Bounds on the charge gap of a C₁₂H₁₀ hydrocarbon with one square and one hexagon in the extended Hubbard model

The molecule is C₁₂H₁₀, with the SMILES C=Cc1cc2c(cc1C=C)C=C2. Its 12 carbons, numbered in that order, have one π orbital each, and the 13 bonds are 1–2–…–10, 11–12, 3–8, 5–12 and 6–11. The Hamiltonian is H = −t Σ hᵢⱼ + U Σ nᵢ↑nᵢ↓ + V Σ (nᵢ − 1)(nⱼ − 1), where hᵢⱼ = Σσ (c†ᵢσ cⱼσ + h.c.) hops along a bond. Here t = 1, U = 4 and V = 1.5 on the bonds, so energies are in units of t.

E(N) is the lowest energy of this finite lattice model with N π electrons and any spin. We bound Δ = E(13) + E(11) − 2E(12), the model's ionization energy less its electron affinity.

Bounds are rounded outwards (lower ones down, upper ones up). Differences and percentages come from the printed numbers.

The Hückel levels are ±2.432, ±1.892, ±1.432, ±0.892, ±0.783 and ±0.217, so 12 free electrons close a shell below a gap of 0.434. Atom by atom, the frontier orbitals are (0.31, 0.07, −0.29, 0.16, 0.33, 0.33, 0.16, −0.29, 0.07, 0.31, −0.42, −0.42) at −0.217 and (0.31, −0.07, −0.29, −0.16, 0.33, −0.33, 0.16, 0.29, 0.07, −0.31, −0.42, 0.42) at 0.217. The interaction alone is least for occupations such as 111111111110, 111111111111 and 211111111111, with 11, 12 and 13 electrons. The graph is bipartite, so particle–hole symmetry gives E(13) = E(11) + 4.

energy | N = 11 | N = 12 | N = 13 | second difference
free electrons | −15.079 | −15.296 | −15.079 | 0.434
least interaction energy | 0 | 0 | 4 | 4
best determinant found (upper bounds) | −8.982 | −7.958 | −4.982 | 1.952
Lanczos vector (upper bounds) | −10.366 | −9.203 | −6.366 | 1.674

The Lanczos vectors have spins 1/2, 0 and 1/2. To prove Δ > 0, lower bounds on E(11) and E(13) must add up to more than 2×(−9.203) = −18.406. For each N we minimize ⟨H⟩ over moments for which ⟨A†B⟩ is a positive semidefinite matrix and ⟨A†(Σnᵢ − N)⟩ = 0, averaging over the symmetry (1↔10, 2↔9, 3↔8, 4↔7, 5↔6, 11↔12), and verify the dual solution in interval arithmetic. For N = 11 and 13 every multiplet has a member with total Sᶻ = ½, so that is fixed too. Rung 0 draws A and B from 1, cᵢσ, nᵢ, nᵢ↑nᵢ↓, cᵢ↑cᵢ↓ and the spins Sᵢ, and each later rung adds a family, all together with adjoints, spin-rotated images and i ↔ j.

rung | added | most moments | seconds | E(11) ≥ | E(12) ≥ | E(13) ≥ | Δ ≥ | Δ ≤
0 | – | 468 | 1.1 | −16.472 | −15.297 | −12.472 | −10.538 | 13.862
1 | nᵢ↓cᵢ↑ on the 12 atoms | 672 | 2.0 | −15.119 | −13.635 | −11.119 | −7.832 | 10.538
2 | c†ᵢσ cⱼσ′ and cᵢσ cⱼσ′ on the 13 bonds | 1960 | 23 | −11.969 | −10.583 | −7.969 | −1.532 | 4.434
3 | Sᶻᵢcⱼ↑ + S⁻ᵢcⱼ↓ on the 13 bonds | 2730 | 49 | −11.702 | −10.266 | −7.702 | −0.998 | 3.800
4 | nᵢcⱼ↑ on the 13 bonds | 4012 | 105 | −11.311 | −9.940 | −7.311 | −0.216 | 3.148

No rung decides the sign of Δ, which the trial states put at 1.674. The last brackets on the three energies are 0.945, 0.737 and 0.945 wide, which makes that on Δ 3.364 wide, or 201% of the trial states' |Δ|.

Rung 3 gives these bounds when it is told less about the sector.

rung 3 with | E(11) ≥ | E(12) ≥ | E(13) ≥ | Δ ≥ | Δ ≤
no condition on Sᶻ | −11.819 | −10.266 | −7.819 | −1.232 | 3.800
only ⟨Σnᵢ⟩ = N | −11.819 | −10.266 | −7.819 | −1.232 | 3.800

These are some of the last rung's uncertified moments, with the symmetry-averaged trial states' in brackets.

moment | N = 11 | N = 12 | N = 13
⟨n₁⟩ | 0.912 (0.906) | 1.000 (1.000) | 1.088 (1.094)
⟨n₂⟩ | 0.952 (0.978) | 1.000 (1.000) | 1.048 (1.022)
⟨n₃⟩ | 0.909 (0.880) | 1.000 (1.000) | 1.091 (1.120)
⟨n₄⟩ | 0.907 (0.936) | 1.000 (1.000) | 1.093 (1.064)
⟨n₅⟩ | 0.926 (0.911) | 1.000 (1.000) | 1.074 (1.089)
⟨n₁₁⟩ | 0.895 (0.889) | 1.000 (1.000) | 1.105 (1.111)
Σ⟨nᵢ↑nᵢ↓⟩ | 1.456 (1.602) | 1.840 (1.834) | 2.456 (2.602)

For other values of V rung 2 gives:

V | E(11) | E(12) | E(13) | Δ ≥ | trial Δ | Δ ≤
0 | [−9.580, −8.313] | [−8.274, −7.167] | [−5.580, −4.313] | −0.826 | 1.708 | 3.922
0.5 | [−10.204, −8.842] | [−8.873, −7.720] | [−6.204, −4.842] | −0.968 | 1.756 | 4.062
1 | [−10.975, −9.499] | [−9.615, −8.375] | [−6.975, −5.499] | −1.200 | 1.752 | 4.232
2 | [−13.678, −11.810] | [−12.322, −10.712] | [−9.678, −7.810] | −1.932 | 1.804 | 5.024
4 | [−31.360, −30.603] | [−31.115, −30.758] | [−27.360, −26.603] | 2.796 | 4.310 | 5.024